Bounds from concavity in the extended Hubbard model on a chain with triangles and four sites per cell at n = 3/4

Spin-½ electrons move on an infinite one-dimensional lattice with sites A, B, C and D in each cell. Each cell's bonds, with the far end's cell offset in brackets, are of five types:
  α: A–C
  β: A–D
  γ: B–D, D–B(1)
  δ: B–B(1)
  ζ: D–D(1)
Coordination numbers are 2 for A, 4 for B, 1 for C, and 5 for D.

  H = Σ_bonds [−t T_ij + V n_i n_j] + Σ_sites U d_i,

with T_ij = Σ_σ (c†_iσ c_jσ + h.c.), n_i = n_i↑ + n_i↓ and d_i = n_i↑ n_i↓. Here t = 1, V = 1 and U = 8. There are n = 3/4 electrons per site, or 3 per cell, and e is the ground-state energy per site. What do energy bounds at other values of U prove about w = ⟨∂H/∂U⟩ per site, in any ground state at U = 8?

Bounds on e and w are rounded outwards (lower ones down, upper ones up). Gaps come from the printed numbers.

Here w = 0.25⟨d_i on A⟩ + 0.25⟨d_i on B⟩ + 0.25⟨d_i on C⟩ + 0.25⟨d_i on D⟩, averaged over equivalent terms. The ground state at U = 8 is a trial state at any other U, so e(U) ≤ e(8) + (U − 8)w. A lower bound at a larger U therefore limits w from below, and one at a smaller U from above.

Lower bounds come from Anderson's argument. In a symmetry-averaged state equivalent terms have equal means, so one cell of H − μ Σ n_i has the same mean as any cluster operator h with the same total coefficient for each type of term. That mean is at least the lowest level of h over all particle numbers, or the sum of these if several clusters share h. The coefficients are optimized on the sites B0 D0 B1 D1 (I) and A0 B0 C0 D0 (II), and then on D0 A1 B1 C1 D1 B2 D2, there with T_ij and S_i·S_j allowed on further pairs (S_i the spin at i), in 1 s a point. Sites are named by position, so B1 is site B of cell 1. Upper bounds are from matrix-product states of bond dimension up to 56. The gap between the two is given relative to the energy that the upper bound gains over uncorrelated sites, filled at random so as to minimize just the on-site terms.

At U = 8, with sites numbered from 1 as listed, the coefficients on four sites, at μ = 3.59, round to
  h on I = −0.91 T_12 + 0.18 T_23 − 0.91 T_34 − T_13 − T_24 + 3.46 d_1 + 4.18 d_3 + 3.07 d_2 + 2.45 d_4 + 0.46 n_1 n_2 + 1.48 n_2 n_3 + 0.52 n_3 n_4 + n_1 n_3 + n_2 n_4 − 1.47 n_1 − 2.44 n_3 − 2.01 n_2 − 1.05 n_4.
  h on II = −T_13 − T_14 − 0.36 T_24 + 8 d_1 + 0.36 d_2 + 8 d_3 + 2.48 d_4 + n_1 n_3 + n_1 n_4 − 0.46 n_2 n_4 − 3.59 n_1 + 0.32 n_2 − 3.59 n_3 − 0.53 n_4.
With 0, 1, 2, … electrons the lowest levels are about 0.00, −3.63, −5.992, −5.992, −5.13, −2.34, 1.68, 8.49, 17.06 on I; 0.00, −4.72, −7.131, −7.137, −7.140, −6.76, −4.42, 1.25, 10.22 on II. The proved minima give e ≥ [−5.9923 − 7.1404 + 3.59 × 3]/4 ≥ −0.591. A separate certificate, not shown, has less rounded coefficients, and its own minima over all particle numbers give −0.590.

At U = 16, the coefficients on four sites, at μ = 4.32, round to
  h on I = −0.91 T_12 + 0.13 T_23 − 0.84 T_34 − T_13 − T_24 + 7.09 d_1 + 7.87 d_3 + 5.71 d_2 + 5.11 d_4 + 0.14 n_1 n_2 + 1.86 n_2 n_3 + 0.63 n_3 n_4 + n_1 n_3 + n_2 n_4 − 1.66 n_1 − 3.01 n_3 − 2.26 n_2 − 1.43 n_4.
  h on II = −T_13 − T_14 − 0.38 T_24 + 16 d_1 + 1.04 d_2 + 16 d_3 + 5.18 d_4 + n_1 n_3 + n_1 n_4 − 0.63 n_2 n_4 − 4.32 n_1 + 0.35 n_2 − 4.32 n_3 − 0.63 n_4.
The levels are about 0.00, −4.03, −6.415, −6.414, −5.35, −0.12, 6.30, 15.29, 27.58 on I; 0.00, −5.43, −8.254, −8.253, −8.249, −7.40, −2.87, 9.69, 25.86 on II. The proved minima give e ≥ [−6.4148 − 8.2543 + 4.32 × 3]/4 ≥ −0.428. A separate certificate with less rounded coefficients gives −0.427.

The table's other lower bounds, including all those on 7 sites, come from separate certificates that are not shown. Unless stated otherwise, what follows uses the better lower bound in each row.
U | lower bound, 4 sites | lower bound, 7 sites | upper bound | uncorrelated sites | gap
0 | −1.317 | −1.142 | – | – | –
2 | −1.002 | −0.823 | – | – | –
4 | −0.802 | −0.627 | −0.456 | 0.844 | 13%
6 | −0.675 | −0.507 | – | – | –
8 | −0.590 | −0.430 | −0.273 | 0.844 | 14%
12 | −0.487 | −0.337 | – | – | –
16 | −0.427 | −0.284 | −0.147 | 0.844 | 14%
24 | −0.362 | −0.227 | – | – | –
32 | −0.327 | −0.197 | – | – | –

The chords from U = 8 are:
  to 0: w ≤ (−0.273 + 1.142)/8 ≤ 0.109
  to 2: w ≤ (−0.273 + 0.823)/6 ≤ 0.092
  to 4: w ≤ (−0.273 + 0.627)/4 ≤ 0.089
  to 6: w ≤ (−0.273 + 0.507)/2 ≤ 0.117
  to 12: w ≥ (−0.337 + 0.273)/4 ≥ −0.016
  to 16: w ≥ (−0.284 + 0.273)/8 ≥ −0.002
  to 24: w ≥ (−0.227 + 0.273)/16 ≥ 0.002
  to 32: w ≥ (−0.197 + 0.273)/24 ≥ 0.003
So 0.003 ≤ w ≤ 0.089, from U = 32 and 4. The trial state has 0.028 (uncertified). With four sites the range is −0.003 to 0.122. The short chord to 12 is not the best, and over so small a step the gap 0.157 amounts to 0.039 in w.

At U = 4 the best chords go to 12 and 0: w ≥ (−0.337 + 0.456)/8 ≥ 0.014 and w ≤ (−0.456 + 1.142)/4 ≤ 0.172, against 0.072 in the trial state.
At U = 16 the best chords go to 32 and 8: w ≥ (−0.197 + 0.147)/16 ≥ −0.004 and w ≤ (−0.147 + 0.430)/8 ≤ 0.036, against 0.009 in the trial state.
These two ranges overlap, so they do not prove that w changes at all. Concavity also fills in the table: e(10) is at least the average of −0.430 and −0.337, so at least −0.384, and at most −0.273 + 2 × (0.089) ≤ −0.095.